Kerr modes with pair hopping on a star with three arms

The a are boson annihilation operators, with no limit on the numbers n = a†a. Enclose the lowest eigenvalue E₀ of
  (a) H = −4a₂†a₂ − 2a₃†a₃ − 2a₄†a₄ + 4a₁†²a₁² + 6a₂†²a₂² + 5a₃†²a₃² + 6a₄†²a₄² − (4a₁² + 4a₂² + 2a₃² + 4a₄² + a₂†²a₁² + a₃†²a₁² + a₄†²a₁² + h.c.)
  (b) H = 4a₂†a₂ + 7a₁†²a₁² + 7a₂†²a₂² + 7a₃†²a₃² + 7a₄†²a₄² − (8a₁² + 8a₂² + 4a₃² + 4a₄² + 2a₂†²a₁² + 2a₃†²a₁² + 2a₄†²a₁² + h.c.)
  (c) H = 2a₂†a₂ + 2a₃†a₃ + 2a₄†a₄ + 5a₁†²a₁² + 6a₂†²a₂² + 6a₃†²a₃² + 6a₄†²a₄² − (6a₁² + 12a₂² + 12a₃² + 12a₄² + a₂†²a₁² + a₃†²a₁² + a₄†²a₁² + h.c.)
  (d) H = −8a₁†a₁ + 4a₂†a₂ − 8a₃†a₃ + 4a₄†a₄ + 7a₁†²a₁² + 8a₂†²a₂² + 9a₃†²a₃² + 8a₄†²a₄² − (2a₁² + 12a₂² + 12a₃² + 12a₄² + 2a₂†²a₁² + 2a₃†²a₁² + 2a₄†²a₁² + h.c.)

Bounds are rounded outwards (lower ones down, upper ones up). Percentages come from the rounded numbers as printed.

(a) With |A|² = A†A, put each term that changes the n's into a square:
  (1/15)|3a₁² − 5a₂²|² = (3/5)a₁†²a₁² + (5/3)a₂†²a₂² − (a₂†²a₁² + h.c.)
  (1/2)|a₁² − 2a₃²|² = (1/2)a₁†²a₁² + 2a₃†²a₃² − (a₃†²a₁² + h.c.)
  (1/15)|3a₁² − 5a₄²|² = (3/5)a₁†²a₁² + (5/3)a₄†²a₄² − (a₄†²a₁² + h.c.)
  (1/7)|−7 + 4a₁²|² = 7 + (16/7)a₁†²a₁² − (4a₁² + h.c.)
  (2/3)|−3 + 2a₂²|² = 6 + (8/3)a₂†²a₂² − (4a₂² + h.c.)
  2|−1 + a₃²|² = 2 + 2a₃†²a₃² − (2a₃² + h.c.)
  (1/5)|−5 + 4a₄²|² = 5 + (16/5)a₄†²a₄² − (4a₄² + h.c.)
Since a†²a² = n(n − 1), what is left is −20 and a function of each whole number n:
  (1/70)n₁(n₁ − 1) ≥ 0, at n₁ = 0
  (5/3)n₂(n₂ − 1) − 4n₂ ≥ −14/3, at n₂ = 2
  n₃(n₃ − 1) − 2n₃ ≥ −2, at n₃ = 1
  (17/15)n₄(n₄ − 1) − 2n₄ ≥ −2, at n₄ = 1
The squares are nonnegative, so adding all this gives E₀ ≥ −86/3 ≥ −28.6667.

For an upper bound, take coherent states with α = (1.4, 1.2, 1, 1), which replace each a and a† by its α. Then ⟨H⟩ = −4·1.44 − 2 − 2 + 4·3.8416 + 6·2.0736 + 5 + 6 − 8·1.96 − 8·1.44 − 4 − 8 − 2·2.8224 − 2·1.96 − 2·1.96 = −23.6368.

Hence −28.6667 ≤ E₀ ≤ −23.6368, a gap of 21% of the trial energy's depth below the vacuum (at 0).

(b) Take
  (1/3)|2a₁² − 3a₂²|² = (4/3)a₁†²a₁² + 3a₂†²a₂² − (2a₂†²a₁² + h.c.)
  (1/3)|2a₁² − 3a₃²|² = (4/3)a₁†²a₁² + 3a₃†²a₃² − (2a₃†²a₁² + h.c.)
  (1/3)|2a₁² − 3a₄²|² = (4/3)a₁†²a₁² + 3a₄†²a₄² − (2a₄†²a₁² + h.c.)
  (1/3)|−8 + 3a₁²|² = 64/3 + 3a₁†²a₁² − (8a₁² + h.c.)
  4|−2 + a₂²|² = 16 + 4a₂†²a₂² − (8a₂² + h.c.)
  4|−1 + a₃²|² = 4 + 4a₃†²a₃² − (4a₃² + h.c.)
  4|−1 + a₄²|² = 4 + 4a₄†²a₄² − (4a₄² + h.c.)
What is left is −136/3 and
  nothing on site 1
  4n₂ ≥ 0, at n₂ = 0
  nothing on site 3
  nothing on site 4
So E₀ ≥ −136/3 ≥ −45.3334.

For an upper bound, take coherent states with α = (1.6, 1.2, 1.2, 1.2). Then ⟨H⟩ = 4·1.44 + 7·6.5536 + 7·2.0736 + 7·2.0736 + 7·2.0736 − 16·2.56 − 16·1.44 − 8·1.44 − 8·1.44 − 4·3.6864 − 4·3.6864 − 4·3.6864 = −36.096.

Hence −45.3334 ≤ E₀ ≤ −36.096, a gap of 26% of the trial energy's depth below the vacuum (at 0).

(c) Take
  (1/6)|2a₁² − 3a₂²|² = (2/3)a₁†²a₁² + (3/2)a₂†²a₂² − (a₂†²a₁² + h.c.)
  |a₁² − a₃²|² = a₁†²a₁² + a₃†²a₃² − (a₃†²a₁² + h.c.)
  (1/6)|2a₁² − 3a₄²|² = (2/3)a₁†²a₁² + (3/2)a₄†²a₄² − (a₄†²a₁² + h.c.)
  (1/6)|−9 + 4a₁²|² = 27/2 + (8/3)a₁†²a₁² − (6a₁² + h.c.)
  (1/2)|−8 + 3a₂²|² = 32 + (9/2)a₂†²a₂² − (12a₂² + h.c.)
  (6/5)|−5 + 2a₃²|² = 30 + (24/5)a₃†²a₃² − (12a₃² + h.c.)
  (1/2)|−8 + 3a₄²|² = 32 + (9/2)a₄†²a₄² − (12a₄² + h.c.)
What is left is −215/2 and
  nothing on site 1
  2n₂ ≥ 0, at n₂ = 0
  (1/5)n₃(n₃ − 1) + 2n₃ ≥ 0, at n₃ = 0
  2n₄ ≥ 0, at n₄ = 0
So E₀ ≥ −215/2 = −107.5.

For an upper bound, take coherent states with α = (1.5, 1.5, 1.5, 1.5). Then ⟨H⟩ = 2·2.25 + 2·2.25 + 2·2.25 + 5·5.0625 + 6·5.0625 + 6·5.0625 + 6·5.0625 − 12·2.25 − 24·2.25 − 24·2.25 − 24·2.25 − 2·5.0625 − 2·5.0625 − 2·5.0625 = −89.4375.

Hence −107.5 ≤ E₀ ≤ −89.4375, a gap of 20% of the trial energy's depth below the vacuum (at 0).

(d) Take
  (1/6)|3a₁² − 4a₂²|² = (3/2)a₁†²a₁² + (8/3)a₂†²a₂² − (2a₂†²a₁² + h.c.)
  (1/10)|4a₁² − 5a₃²|² = (8/5)a₁†²a₁² + (5/2)a₃†²a₃² − (2a₃†²a₁² + h.c.)
  (1/6)|3a₁² − 4a₄²|² = (3/2)a₁†²a₁² + (8/3)a₄†²a₄² − (2a₄†²a₁² + h.c.)
  (1/5)|−5 + 2a₁²|² = 5 + (4/5)a₁†²a₁² − (2a₁² + h.c.)
  (1/3)|−9 + 4a₂²|² = 27 + (16/3)a₂†²a₂² − (12a₂² + h.c.)
  (6/5)|−5 + 2a₃²|² = 30 + (24/5)a₃†²a₃² − (12a₃² + h.c.)
  (1/3)|−9 + 4a₄²|² = 27 + (16/3)a₄†²a₄² − (12a₄² + h.c.)
What is left is −89 and
  (8/5)n₁(n₁ − 1) − 8n₁ ≥ −72/5, at n₁ = 3
  4n₂ ≥ 0, at n₂ = 0
  (17/10)n₃(n₃ − 1) − 8n₃ ≥ −69/5, at n₃ = 3
  4n₄ ≥ 0, at n₄ = 0
So E₀ ≥ −586/5 = −117.2.

For an upper bound, take coherent states with α = (1.6, 1.4, 1.6, 1.4). Then ⟨H⟩ = −8·2.56 + 4·1.96 − 8·2.56 + 4·1.96 + 7·6.5536 + 8·3.8416 + 9·6.5536 + 8·3.8416 − 4·2.56 − 24·1.96 − 24·2.56 − 24·1.96 − 4·5.0176 − 4·6.5536 − 4·5.0176 = −91.072.

Hence −117.2 ≤ E₀ ≤ −91.072, a gap of 29% of the trial energy's depth below the vacuum (at 0).